How much charge puts LiH³⁺'s 4fφ level at −0.5?

An electron in ℝ³ has H = −½Δ − λ(3/r_A + 1/r_B) in atomic units, with A and B fixed 2 apart. 4fφ is the lowest level with axial angular momentum 3. We enclose the coupling λ at which its energy is −0.5.

Bounds are rounded outwards (lower ones down, upper ones up), and the denominator ⟨P·WP⟩ is rounded down. Gaps come from the printed bounds.

Put ξ = (r_A+r_B)/2, η = (r_B−r_A)/2 and ψ = (x+iy)³e^(−ξ)P(ξ,η), with AB along z. Times 2r_Ar_B, the equation becomes LP = λWP, with W = 8ξ + 4η ≥ 4 and
LP = −(ξ²−1)(P_ξξ − 2P_ξ) − 8ξ(P_ξ − P) − (1−η²)(P_ηη − P) + 8ηP_η.
L is symmetric for the weight [(ξ²−1)(1−η²)]³e^(−2ξ), under which ξ and η are independent, with ⟨ξ⟩ = 591/154, ⟨ξ²⟩ = 1259/77, ⟨ξ³⟩ = 11845/154, ⟨ξ⁴⟩ = 4368/11, ⟨η²⟩ = 1/9, ⟨η⁴⟩ = 1/33, ⟨η⁶⟩ = 5/429 and ⟨η⁸⟩ = 7/1287.

λ is the lowest eigenvalue of this problem, and Temple's bound needs a floor ρ under the second. The values of 1/λ are the eigenvalues of the attraction relative to −½Δ + 0.5. For one charge Z they are Z times 1/4 (once), 1/5, 1/6, …, from hydrogen's levels at m = 3. By Weyl's inequality, the sum's second is at most A's second plus B's first. So 1/λ₂ ≤ (3)(1/5) + (1)(1/4), and ρ = 20/17 will do. Adding the two top ones already gives λ ≥ 1.

L acts as
L(1) = 1 + 8ξ − η²,
L(η) = 9η + 8ξη − η³,
L(η²) = −2 + 19η² + 8ξη² − η⁴,
L(ξ) = −2 − 7ξ + 10ξ² − ξη²,
so P = 54 + ξ + 28η + 8η² has LP = 36 + 425ξ + 252η + 10ξ² + 224ξη + 98η² + 63ξη² − 28η³ − 8η⁴ and WP = 432ξ + 216η + 8ξ² + 228ξη + 112η² + 64ξη² + 32η³.
Then ⟨P·LP⟩/⟨P·WP⟩ ≈ 114028.3/111674.9, the mean, is between 1.02107 and 1.02108, so λ ≤ 1.02108. The residual f = LP − 1.02WP is
36 − 15.64ξ + 31.68η + 1.84ξ² − 8.56ξη − 16.24η² − 2.28ξη² − 60.64η³ − 8η⁴.
Averaged over η, f² is about 1197.9 − 1106.4ξ + 385.78ξ² − 58.487ξ³ + 3.3856ξ⁴, and its exact coefficients give ⟨f²⟩ ≤ 106. The variance is at most ⟨f²/W⟩/⟨P·WP⟩, and W ≥ 4 puts that under 106/(4×111674.9) ≤ 0.000238. Temple's bound, mean − variance/(ρ − mean), is λ ≥ 1.02107 − 0.000238/(20/17 − 1.02108) ≥ 1.0195.

Goerisch's device recovers what W ≥ 4 wastes: for any polynomial w, ⟨f²/W⟩ ≤ 2⟨fw⟩ − ⟨Ww²⟩ + ⟨(f−Ww)²⟩/4. From 26.5 at w = 0, the best w of degrees (0,1) in ξ and η gives 13.7 (λ ≥ 1.02028), (1,2) gives 9.75 (λ ≥ 1.02050), (1,4) gives 7.42 (λ ≥ 1.02064), (2,6) gives 4.13 (λ ≥ 1.02083) and (4,8) gives 3.27 (λ ≥ 1.02088).

At w = 0, dropping any term but the 54 from 54 + ξ + 28η + 8η² leaves [0.91, 1.03] without 28η, [1.0126, 1.0214] without 8η² and [1.0185, 1.0212] without ξ.

Lehmann's method maximizes Temple's bound over all P of given degrees in ξ and η, still with ρ = 20/17. The small w has the same degrees as P, and the large w, which the gap refers to, one more in ξ and two more in η. Each row raises whichever degree turns out to help more.
degrees | λ ≥ (small w) | λ ≥ (large w) | λ ≤ | gap/λ | time
(0,0) | 0.920 | 1.010 | 1.029 | 1.9% | 1 ms
(0,1) | 1.0126 | 1.0195 | 1.0215 | 0.20% | 2 ms
(0,2) | 1.01879 | 1.02050 | 1.02117 | 0.066% | 3 ms
(1,2) | 1.02055 | 1.02088 | 1.02101 | 0.013% | 7 ms
(2,2) | 1.020761 | 1.020943 | 1.020998 | 0.0054% | 20 ms
(2,3) | 1.020939 | 1.020972 | 1.020993 | 0.0021% | 30 ms
(3,3) | 1.0209764 | 1.0209861 | 1.0209916 | 0.00054% | 40 ms
(4,3) | 1.0209847 | 1.0209893 | 1.0209914 | 0.00021% | 70 ms
(5,3) | 1.02098685 | 1.02099028 | 1.02099127 | 9.7×10⁻⁵% | 0.1 s

By scaling, charges 3 and 1 at the distance 2λ have the energy (−0.5)/λ². By the virial theorem, distance times energy falls as they part, so LiH³⁺ at 2 has 4fφ above (−0.5)/1.02099 ≥ −0.4898.